The transverse-field Ising model on a centred wheel with 5 spokes, at Γ = 3

With Pauli matrices on 6 sites, H = C − Γ Σ Xᵢ and C = Σ J ZᵢZⱼ over 10 bonds:
J = 1 on 1–2, 1–5, 1–6, 2–3, 2–6, 3–4, 3–6, 4–5, 4–6, 5–6
Bound the lowest energy E₀.

Bounds are rounded outwards (lower ones down, upper ones up), and the values g(b) are rounded down before they are summed. Errors come from the printed bounds.

C is least, −4, in 10 configurations, such as {1,2,4} down, which frustrates 1–2, 3–6, 5–6. So −4 − 6×3 = −22 ≤ E₀ ≤ −18, the energy with every X = 1. Give each site half of its bonds' energy, of size at most ½Σ|J|. Xᵢ anticommutes with that, so E₀ ≥ −5×√(3² + 1.5²) − √(3² + 2.5²) ≥ −20.676. That ignores frustration. Sharing out only 0.75C, and bounding the rest by C's minimum, E₀ ≥ −0.25×4 − 5×√(3² + 1.125²) − √(3² + 1.875²) ≥ −20.558.

No off-diagonal element is positive, so E₀ ≥ min Hψ/ψ over configurations, for any ψ > 0 (Barta). Take ψ = r^(C/2) with r = 0.869. If flipping site i raises C by 2bᵢ, then Hψ/ψ = Σ g(bᵢ) with g(b) = −b/2 − 3×0.869ᵇ, which is at least −3.987 at b = 5, −3.469 at 3, −3.107 at 1, −2.953 at −1, −3.072 at −3, −3.554 at −5. The worst configuration at each value of C:
C | configurations | down spins of the worst | Hψ/ψ
−4 | 10 | {1,2,4} | g(3) + 5g(1) ≥ −19.004
−2 | 20 | {1,3} | 2g(3) + g(1) + 3g(−1) ≥ −18.904
0 | 12 | {1…5} | g(5) + 5g(−1) ≥ −18.752
2 | 10 | {1,2} | 2g(1) + 3g(−1) + g(−3) ≥ −18.145
4 | 10 | {1} | g(3) + 2g(−1) + 3g(−3) ≥ −18.591
10 | 2 | {} | 5g(−3) + g(−5) ≥ −18.914
So Barta's bound is E₀ ≥ −19.004.

The eigenvector certifies −18.68055 ≤ E₀ ≤ −18.68054. It has mean X ≈ 0.97, and weight ≈ 0.27 on the 10 minima of C. Optimized Barta and Rayleigh bounds, with sizes counted after symmetry, and errors from that upper end relative to the 0.68054 that it gains below −18:
  log ψ ∝ C (1 parameter): −18.989 (45%) and −18.6751 (0.80%)
  a weight per bond (2 parameters): −18.958 (41%) and −18.6763 (0.62%)
  + ZᵢZⱼ at distance 2 (3 parameters): −18.713 (4.8%) and −18.68049 (<0.01%)
  + any function of each bᵢ (7 parameters): −18.68055 (<0.01%) and −18.68054 (<0.01%)
Minimizing ⟨H⟩ subject only to ⟨O†O⟩ ≥ 0 needs no enumeration. It gives −18.696 (2.3%; 11 moments) with O spanned by 1 and single Paulis, −18.696 (2.3%; 19 moments) with bond ZZ too and −18.68056 (<0.01%; 76 moments) with all bond strings.

The two simple lower bounds at other fields, each retuned, with wC shared out among the sites and the rest bounded by C's minimum:
Γ | w | anticommutation ≥ | r | Barta ≥ | E₀ ≤
0.25 | 0.05 | −5.39 | 0.53 | −4.70 | −4.37
1 | 0.25 | −9.52 | 0.727 | −8.02 | −7.53
10 | 1 | −60.87 | 0.9536 | −60.36 | −60.23